Ground-state phase diagram of the Ising model on the compressed body-centred tetragonal lattice

The infinite compressed body-centred tetragonal lattice consists of the integer points (x, y, z) with all three coordinates even or all odd, with metric R² = 2x² + 2y² + z². Each site has a spin σ = ±1, and H = Σ J σᵢσⱼ, counting each pair once, with couplings labelled by symmetry class.

class | R² | example | pairs per site
1 | 4 | (0,0,0) to (0,0,2) | 1
2 | 5 | (0,0,0) to (1,1,1) | 4
4 | 12 | (0,0,0) to (2,0,2) | 4
6 | 16 | (0,0,0) to (2,2,0), Δz = 0 | 2

Bound the ground-state energy per site, E₀, for all real J₁, J₂, J₄ and J₆.

With spatial averages C = ⟨σᵢσⱼ⟩, the energy per site is E = J₁C₁ + 4J₂C₂ + 4J₄C₄ + 2J₆C₆. An inequality that holds in every state of a small cluster can be averaged over all the cluster's symmetry images. That makes it a linear constraint on these moments in any configuration, periodic or not. Below, a, b, c, … are the values on a cluster's sites, in order, and brackets give the classes of their pairs.

On the triangle a (0,0,0), b (2,2,0), c (1,1,1) [ac, bc in class 2; ab in 6], ⟨(a+b−c)²⟩ = 3 − 4C₂ + 2C₆ ≥ 1, as the sum is odd, so L₁ = 1 − 2C₂ + C₆ ≥ 0.
On the triangle a (0,0,0), b (1,1,1), c (2,0,2) [ab, bc in 2; ac in 4], (a−b+c)² ≥ 1 gives L₂ = 1 − 2C₂ + C₄ ≥ 0.
On (2,0,0), (0,2,0), (0,0,2) [ac, bc in 4; ab in 6], (a+b−c)² ≥ 1 gives L₃ = 1 − 2C₄ + C₆ ≥ 0.
On the sites of L₁, (a+b+c)² ≥ 1 gives L₄ = 1 + 2C₂ + C₆ ≥ 0.
On the sites of L₂, (a+b+c)² ≥ 1 gives L₅ = 1 + 2C₂ + C₄ ≥ 0.
On (0,0,0), (1,1,1), (0,0,2) [ac in 1; ab, bc in 2], (a−b+c)² ≥ 1 gives L₆ = 1 + C₁ − 2C₂ ≥ 0.
On the sites of L₆, (a+b+c)² ≥ 1 gives L₇ = 1 + C₁ + 2C₂ ≥ 0.
On a (0,0,0), b (2,2,0), c (1,1,1), d (2,0,2), e (0,2,2) [ac, bc, cd, ce in 2; ad, ae, bd, be in 4; ab, de in 6], ⟨(a+b−c+d+e)²⟩ = 5 − 8C₂ + 8C₄ + 4C₆ ≥ 1, so L₈ = 1 − 2C₂ + 2C₄ + C₆ ≥ 0.
On the sites of L₈, ⟨(a+b+c+d+e)²⟩ = 5 + 8C₂ + 8C₄ + 4C₆ ≥ 1, so L₉ = 1 + 2C₂ + 2C₄ + C₆ ≥ 0.

These, with the obvious 1 − C₁ ≥ 0 and 1 − C₆ ≥ 0, enclose a polytope with 11 vertices. As E is linear, its least value at a vertex bounds E₀ from below.

vertex | k with Lₖ = 0 | C₁ | C₂ | C₄ | C₆ | E
I | 1, 2, 3, 6 | 1 | 1 | 1 | 1 | J₁ + 4J₂ + 4J₄ + 2J₆
II | 2, 5, 8, 9 | 1 | 0 | −1 | 1 | J₁ − 4J₄ + 2J₆
III | 3, 4, 5, 7 | 1 | −1 | 1 | 1 | J₁ − 4J₂ + 4J₄ + 2J₆
IV | 1, 3, 4, 6, 7, 8, 9 | −1 | 0 | 0 | −1 | −J₁ − 2J₆
V | 1, 2, 8 | 1 | 1/2 | 0 | 0 | J₁ + 2J₂
VI | 1, 3, 4, 8, 9 | 1 | 0 | 0 | −1 | J₁ − 2J₆
VII | 4, 5, 9 | 1 | −1/2 | 0 | 0 | J₁ − 2J₂
VIII | 1, 2, 6, 8 | 0 | 1/2 | 0 | 0 | 2J₂
IX | 4, 5, 7, 9 | 0 | −1/2 | 0 | 0 | −2J₂
X | 3, 6, 7 | −1 | 0 | 1 | 1 | 4J₄ + 2J₆ − J₁
XI | 2, 5, 6, 7, 8, 9 | −1 | 0 | −1 | 1 | 2J₆ − J₁ − 4J₄

Periodic structures realize these:
I: σ = +1 everywhere.
II: σ = −1 only where x − y ≡ 0 mod 4 (2-site cell).
III: σ = −1 only where x ≡ 0 mod 2 (2-site cell).
IV: σ = −1 only where x − z ≡ 0 mod 4 (2-site cell).
V: σ = −1 only where x − y ≡ 0, 2 mod 8 (4-site cell).
VI: σ = −1 only where y ≡ 0, 1 mod 4 (4-site cell).
VII: σ = −1 only where 3x − y ≡ 0, 2 mod 8 (4-site cell).
VIII: σ = −1 only where x − z ≡ 0, 2 mod 8 (4-site cell).
IX: σ = −1 only where 3x − z ≡ 0, 2 mod 8 (4-site cell).
X: σ = −1 only where x + y + z ≡ 0, 1 mod 4 (4-site cell).
XI: σ = −1 only where z ≡ 0, 1 mod 4 (4-site cell).

As all 11 are realized, the bound is always exact. A realized vertex is a ground state wherever no adjacent vertex (in brackets) is lower, for example:
IX: J₁ + 4J₄ + 2J₆ ≥ 2J₂ (III), 2J₂ ≥ J₁ + 2J₆ (IV), J₁ ≥ 0 (VII), 2J₂ + 2J₆ ≥ J₁ + 4J₄ (XI).
X: J₁ + 2J₂ ≥ 0 (I), J₁ ≥ 2J₂ (III), J₄ + J₆ ≤ 0 (IV), J₄ ≤ 0 (XI).
XI: J₁ + 2J₂ + 4J₄ ≥ 0 (I), J₁ ≥ 0 (II), J₁ + 4J₄ ≥ 2J₂ (III), J₄ ≥ J₆ (IV), J₁ + 2J₂ + 4J₄ ≥ 2J₆ (VIII), J₁ + 4J₄ ≥ 2J₂ + 2J₆ (IX), J₄ ≥ 0 (X).

The last table starts from the box in which each moment has its own range, and admits the Lₖ by cluster size. It counts the region's vertices and those that a structure realizes. The searches whose results were kept took 0.02 s, with candidate clusters and inequalities already listed.

inequalities | vertices | realized | relative volume
none | 16 | 2 | 6.62
up to 3 sites | 9 | 7 | 1.24
up to 5 sites | 11 | 11 | 1.00